A dilute two-dimensional Bose gas with a hard core and two repulsive steps

Spinless bosons fill the plane, with ħ = mass = 1 and a pair potential v(r) that is infinite for r < 0.2, 16 up to r = 0.7, 4 up to r = 1 and 0 beyond. We bound the ground-state energy per particle, e, in the thermodynamic limit, at the densities n = 0.00005, n = 5×10⁻⁹, n = 2×10⁻²³ and n = 5×10⁻⁵⁴.

Bounds on e are rounded outwards (lower ones down, upper ones up), and the gaps between them come from the printed numbers. Each k² is rounded down.

Solve ∇²f = vf outwards, with I₀(κr) and K₀(κr), κ = √v: κ = 4 gives f′/f = 3.350 at r = 0.7 and κ = 2 gives f′/f = 1.909 at r = 1. Matching ln(r/a) gives the scattering length a = exp(−1/1.909) = 0.5922. Energies marked * are in units of the dilute limit, 2πn/|ln na²|.

Dyson's lemma. If −∇²f + vf = k²f has f > 0 and f′ ≥ 0 up to R, then integrating along rays in the other particles' Voronoi cells gives H ≥ k²X/2, where X counts the particles with a neighbour within R. The others form a packing, so their share is at most 2/(√3 nR²) (Thue), and e ≥ k²(1 − share)/2.

From above, take such an f with f′(b) just above 0, scaled to 1 from b on. Its product over pairs has e = (n/2)∫g(v − ½∇²ln f) (Jackson–Feenberg). The bracket is nonnegative, and as f ≤ 1 the pair distribution obeys g ≤ f²/(1 − h)², with h = n∫(1 − f²). So e ≤ e₂/(1 − h)², where e₂ = (n/2)∫(f′² + vf²).

Quantity | n = 0.00005 | n = 5×10⁻⁹ | n = 2×10⁻²³ | n = 5×10⁻⁵⁴
na² | 0.0000175 | 1.75×10⁻⁹ | 7.01×10⁻²⁴ | 1.75×10⁻⁵⁴
R | 220 | 21000 | 3.4×10¹¹ | 6.7×10²⁶
k² | 0.00000795 | 4.65×10⁻¹⁰ | 6.57×10⁻²⁵ | 7.23×10⁻⁵⁶
packed share | 0.477 | 0.524 | 0.4994 | 0.5145
e* ≥ | 0.0724 | 0.0710 | 0.0697 | 0.0691
b | 60 | 6000 | 10¹¹ | 2×10²⁶
h | 0.0637 | 0.03140 | 0.0123 | 0.00517
e₂* | 1.2438 | 1.12134 | 1.0409 | 1.01729
e* ≤ | 1.4188 | 1.1953 | 1.0670 | 1.0279

Cells (Lieb–Yngvason). In Neumann cells of side ℓ, keep a share η of the kinetic energy, with gap Δ = ηπ²/(2ℓ²), and turn the rest into UX, with U = (1 − η)k²/2. In the constant state |0⟩ of p particles, let q be the chance that a pair is within R, and q₀ ≤ 1 its value without walls. Then ⟨X⟩ ≥ x = p(q/q₀)(1 − (1 − q₀)^(p−1)), and counting pairs gives ⟨X²⟩/⟨X⟩ ≤ w = min(p, p(p − 1)q[2 + (p − 2)(4q₀ + (p − 3)q)]/x). Since X ≥ X|0⟩⟨0|X/⟨X⟩, the cell's energy Eₚ is at least the smaller root of E² − (Δ + Uw)E + ΔUx, and E₁ = 0. If Eₚ ≥ μp − c up to a p at which Eₚ ≥ μp, superadditivity extends that to all p, and e ≥ μ − c/(nℓ²). The tables show a few p, and their x, w and Eₚ* use unrounded inputs.

n = 0.00005: ℓ = 200, R = 64, k² = 0.000122 and η = 0.63 give Δ* = 2.71, U* = 0.787 and q = 0.2396. Take μ* = 0.2269.
p | 2 | 3 | 5
x | 0.4791 | 1.206 | 2.935
w | 2.000 | 3.000 | 5.000
Eₚ* | 0.2535 | 0.5716 | 1.136
Eₚ* − μ*p | −0.2003 | −0.1091 | 0.0015
The worst of all p ≤ 5 is p = 1, so e* ≥ 0.2269 − 0.2269/2, which certifies 0.113.

n = 5×10⁻⁹: ℓ = 21000, R = 6500, k² = 5.52×10⁻⁹ and η = 0.52 give Δ* = 3.73, U* = 0.850 and q = 0.2265. Take μ* = 0.2772.
p | 2 | 4 | 6
x | 0.4530 | 1.982 | 3.762
w | 2.000 | 4.000 | 6.000
Eₚ* | 0.2789 | 1.031 | 1.666
Eₚ* − μ*p | −0.2755 | −0.0778 | 0.0028
The worst of all p ≤ 6 is p = 1, so e* ≥ 0.2772 − 0.2772/2.205, which certifies 0.151.

n = 2×10⁻²³: ℓ = 3.3×10¹¹, R = 1.1×10¹¹, k² = 6.55×10⁻²⁴ and η = 0.3 give Δ* = 5.77, U* = 0.973 and q = 0.2565. Take μ* = 0.3937.
p | 2 | 4 | 6
x | 0.5129 | 2.128 | 3.893
w | 2.000 | 4.000 | 6.000
Eₚ* | 0.3931 | 1.456 | 2.364
Eₚ* − μ*p | −0.3943 | −0.1188 | 0.0018
The worst of all p ≤ 6 is p = 2, so e* ≥ 0.3937 − 0.3943/2.178, which certifies 0.212.

n = 5×10⁻⁵⁴: ℓ = 7.4×10²⁶, R = 1.8×10²⁶, k² = 1.02×10⁻⁵⁴ and η = 0.32 give Δ* = 11.4, U* = 1.37 and q = 0.1493. Take μ* = 0.5319.
p | 2 | 3 | 7 | 10
x | 0.2985 | 0.8123 | 3.984 | 6.768
w | 2.000 | 3.000 | 7.000 | 10.00
Eₚ* | 0.3368 | 0.8639 | 3.562 | 5.336
Eₚ* − μ*p | −0.727 | −0.7318 | −0.1613 | 0.017
The worst of all p ≤ 10 is p = 3, so e* ≥ 0.5319 − 0.7318/2.738, which certifies 0.264.

Result | n = 0.00005 | n = 5×10⁻⁹ | n = 2×10⁻²³ | n = 5×10⁻⁵⁴
e* ≥, cells reoptimized for Temple's Ux(Δ − Uw)/(Δ − Ux) | 0.0827 | 0.116 | 0.188 | 0.242
best gap/upper bound | 92% | 87% | 80% | 74%